Four spinless fermions on a ring with a lattice of two wells

Four spinless fermions (ħ = m = 1) move in the continuum on a ring of circumference 4, with −2 ≤ x ≤ 2, in the potential v(x) = −2 cos(πx). They have the Rydberg-dressed repulsion w(r) = 1/[1 + r⁶] along the chord r = (4/π)|sin(πΔx/4)|. E is the lowest level without flux. What does a flux Φ of half a quantum do?

Bounds, including those on w and one-particle levels, are rounded outwards (lower ones down, upper ones up). Gaps come from the printed numbers.

The lowest one-particle levels are:
Φ | orbital | free wavenumber | energy to first order in v | certified at least
0 | 1 | 0 | 0 + 0 | −0.380
0 | 2, 3 | ±(1/2)π | 1.234 + 0 ± 1.000 | 0.142, 2.121
0 | 4, 5 | ±π | 4.935 + 0 ± 0 | 4.867, 5.246
0 | 6, 7 | ±(3/2)π | 11.103 + 0 ± 0 | 11.144, 11.164
½ | 1, 2 | ±(1/4)π | 0.308 + 0 ± 0 | −0.167, −0.167
½ | 3, 4 | ±(3/4)π | 2.776 + 0 ± 0 | 3.032, 3.032
½ | 5, 6 | ±(5/4)π | 7.711 + 0 ± 0 | 7.789, 7.789
Dropping w gives E ≥ −0.380 + 0.142 + 2.121 + 4.867 = 6.750, and w ≥ w(4/π) ≥ 0.190 for each of six pairs raises that to 7.890.

A preliminary trial state gives E ≤ 9.89. Bazley's inequality w ≥ P[P(w + c)⁻¹P]⁻¹P − c holds for any projection P and shift c > 0. If P keeps the orbital products with energy under the cutoff 9.89 + 6c, all others stay at or above 9.89, and a finite matrix gives the bound. Projected singly, the pairs in the orbitals (1,2,3,4), even or odd under exchange, would trade means for harmonic means:
pair | number | ⟨w⟩ | 1/⟨1/(w + 0.3)⟩ − 0.3
(1,2) odd | 1 | 0.621 − 0.305 ≈ 0.316 | 0.280
(1,3) odd | 1 | 0.632 − 0.142 ≈ 0.490 | 0.400
(1,4) odd | 1 | 0.627 + 0.015 ≈ 0.642 | 0.557
(2,3) odd | 1 | 0.635 + 0.008 ≈ 0.643 | 0.563
(2,4) odd | 1 | 0.627 − 0.078 ≈ 0.549 | 0.425
(3,4) odd | 1 | 0.628 − 0.128 ≈ 0.500 | 0.396
First order is about 6.750 + 0.316 + 0.490 + 0.642 + 0.643 + 0.549 + 0.500 ≈ 9.890. The cutoff 11.69 keeps three states and gives 9.572. The best trial state's main configurations in the first eight orbitals have these uncertified weights.
orbitals | energy | in that matrix's lowest state | in the best trial state
(1,2,3,4) | −0.380 + 0.142 + 2.121 + 4.867 = 6.750 | 1.0000 | 0.9994
(1,2,5,6) | −0.380 + 0.142 + 5.246 + 11.144 = 16.152 | left out | 0.0002
(1,2,4,7) | −0.380 + 0.142 + 4.867 + 11.164 = 15.793 | left out | 0.0002
all others | – | under 0.0005 | 0.0002

Rayleigh–Ritz gives upper bounds, and gaps are relative to w's effect, 3.14.
c | cutoff | states | lower | upper | gap | time
0.3 | 11.69 | 3 | 9.57 | 9.90 | 11% | 50 ms
1 | 15.89 | 9 | 9.858 | 9.889 | 0.99% | 60 ms
2 | 21.89 | 25 | 9.8827 | 9.8854 | 0.086% | 60 ms
5 | 39.89 | 106 | 9.88464 | 9.88522 | 0.018% | 80 ms
10 | 69.89 | 393 | 9.885127 | 9.885138 | 0.00035% | 0.21 s
At the fixed cutoff 39.89, c = 0.25 gives 9.88142, c = 2.5 gives 9.88418, c = 5 gives 9.88464 and c = 5.5 gives only the omitted states' 39.89 − 6 × 5.5 = 6.89. Altogether 9.885127 ≤ E ≤ 9.885138.

The same method encloses the other state.
state | bound without w | main orbitals and weight | lower | upper | minus E
lowest level at Φ = ½ | 5.730 | degenerate | 8.869640 | 8.869652 | [−1.015498, −1.015475]
The flux lowers the ground state by between 1.015475 and 1.015498.

Other repulsions give:
w | ground state at Φ = 0 | at Φ = ½ | shift
0.1/[1 + r⁶] | [7.06554, 7.06555] | [6.04659, 6.04660] | [−1.01896, −1.01894]
0.25/[1 + r⁶] | [7.53610, 7.53611] | [6.51771, 6.51772] | [−1.01840, −1.01838]
0.5/[1 + r⁶] | [8.31979, 8.31980] | [7.30235, 7.30236] | [−1.01745, −1.01743]
1.5/[1 + r⁶] | [11.44787, 11.44790] | [10.43440, 10.43443] | [−1.01350, −1.01344]